Temple and Lehmann bounds for a linear potential with a Yukawa centre in the s wave

In the continuum in three dimensions, H = −∇² + V(r) (ħ = 1, mass ½), with V(r) = r − e^(−2r)/r. Bound the lowest level E with ℓ = 0, using N-term polynomials in r times r e^(−r) or in r² times r e^(−0.3r²) as reduced radial functions. Errors are relative to the kinetic energy.

Bounds are rounded outwards (lower ones down, upper ones up), and Temple's parameter ρ is rounded down. Errors and the gap come from the printed numbers.

Temple's bound, E ≥ ⟨H⟩ − σ²/(ρ − ⟨H⟩) with σ² = ⟨H²⟩ − ⟨H⟩², follows from (H − E)(H − ρ) ≥ 0. It needs a ρ above ⟨H⟩ and no higher than the rest of this sector's spectrum. Interval arithmetic shows V ≥ 5.501 − 0.016875/sinh²(0.3r) − 5.134941 sech²(0.3r). That Pöschl–Teller potential, a constant plus α²s(s − 1)/sinh²(αr) − α²b(b + 1) sech²(αr) with α = 0.3, s = 0.75 and b = 7.07, adds −α²(b − s − 2n)² to that constant for n nodes. It therefore has its second level at 5.501 − (0.3·4.32)² ≈ 3.821, so take ρ = 3.82. For reference, node counting gives 2.1700102 < E < 2.1700103, with a kinetic energy near 0.930. The tables give the N-term Ritz upper bound, that state's variance and Temple bound, and Lehmann's lower bound. Brackets give errors from the middle of the node count's interval.

For u = r e^(−r), Hu/u = 2/r − 1 + r − e^(−2r)/r. ⟨1/r⟩ = 1, ⟨r⟩ = 3/2 = 1.5 and ⟨e^(−2r)/r⟩ = 1/4 = 0.25, so ⟨H⟩ ≈ 2.25000. The square is 4/r² − 4/r + 5 − 2r + r² − 4e^(−2r)/r² + 2e^(−2r)/r − 2e^(−2r) + e^(−4r)/r², so ⟨H²⟩ ≈ 8.0000 − 4.0000 + 5.0000 − 3.0000 + 3.0000 − 4.0000 + 0.5000 − 0.2500 + 0.6667 ≈ 5.9167 and σ² ≈ 0.8542. Temple subtracts 0.8542/1.570 ≈ 0.5441.
With u normalized and ru added, the matrices of 1, H and H² are S ≈ [[1, 1.5], [1.5, 3]], H ≈ [[2.25, 3.375], [3.375, 8.40625]] and G ≈ [[5.91667, 6.67361], [6.67361, 28.537]]. From the unrounded entries, Ritz's equation is λ² − 6.70833λ + 10.0313 ≈ 0. Lehmann's bound, the best Temple bound in the span, is the root below ρ of det(G − ρH − λ(H − ρS)), here λ² − 20.6210λ + 38.7154 ≈ 0.
N | Ritz | its σ² | its Temple bound | Lehmann
1 | 2.250 (8.6%) | 0.8542 | 1.705 (50%) | 1.705 (50%)
2 | 2.250 (8.6%) | 0.8542 | 1.705 (50%) | 2.089 (8.7%)
3 | 2.185 (1.6%) | 0.0723 | 2.140 (3.2%) | 2.157 (1.4%)
4 | 2.1723 (0.25%) | 0.0929 | 2.115 (5.9%) | 2.158 (1.3%)
6 | 2.17070 (0.074%) | 0.0148 | 2.1617 (0.89%) | 2.1684 (0.17%)
8 | 2.170037 (0.0029%) | 0.00241 | 2.1685 (0.16%) | 2.16975 (0.028%)
At N = 8 (0.1 s), the Ritz state's innermost 1% of probability carries 86% of σ², and its outermost 1% carries 2%. The node count's ρ = 3.97 would take Lehmann's bound to 2.169950 (0.0065%).

For u = r e^(−0.3r²), Hu/u = 1.8 + r − 0.36r² − e^(−2r)/r. ⟨r⟩ = 2√15/(3√π) ≈ 1.456731, ⟨r²⟩ = 5/2 = 2.5 and ⟨e^(−2r)/r⟩ ≈ 0.1551618, so ⟨H⟩ ≈ 2.201569. The square is 3.24 + 3.6r − 0.296r² − 0.72r³ + 0.1296r⁴ − 3.6e^(−2r)/r − 2e^(−2r) + 0.72r e^(−2r) + e^(−4r)/r², so ⟨H²⟩ ≈ 3.2400000 + 5.2442325 − 0.7400000 − 3.4961550 + 1.3500000 − 0.5585826 − 0.2016708 + 0.0651917 + 0.2458489 ≈ 5.148865 and σ² ≈ 0.30196. Temple subtracts 0.30196/1.6184 ≈ 0.1866.
Adding r²u gives S ≈ [[1, 2.5], [2.5, 10.4167]], H ≈ [[2.20157, 5.51523], [5.51523, 31.0207]] and G ≈ [[5.14886, 12.5094], [12.5094, 103.78]]. From the unrounded entries, Ritz's equation is λ² − 6.33061λ + 9.09035 ≈ 0. Lehmann's is λ² − 7.98444λ + 12.1166 ≈ 0.
N | Ritz | its σ² | its Temple bound | Lehmann
1 | 2.2016 (3.4%) | 0.302 | 2.014 (17%) | 2.014 (17%)
2 | 2.2016 (3.4%) | 0.303 | 2.014 (17%) | 2.037 (14%)
3 | 2.183 (1.4%) | 0.254 | 2.027 (15%) | 2.083 (9.4%)
4 | 2.1799 (1.1%) | 0.247 | 2.029 (15%) | 2.087 (8.9%)
6 | 2.1757 (0.61%) | 0.223 | 2.040 (14%) | 2.096 (8.0%)
8 | 2.1739 (0.42%) | 0.206 | 2.048 (13%) | 2.099 (7.6%)
At N = 8 (2.3 s), the Ritz state's innermost 1% of probability carries 85% of σ², and its outermost 1% carries 1%.

With ρ = 3.82, the tables give at best 2.16975 ≤ E ≤ 2.170037, a gap of 0.031%.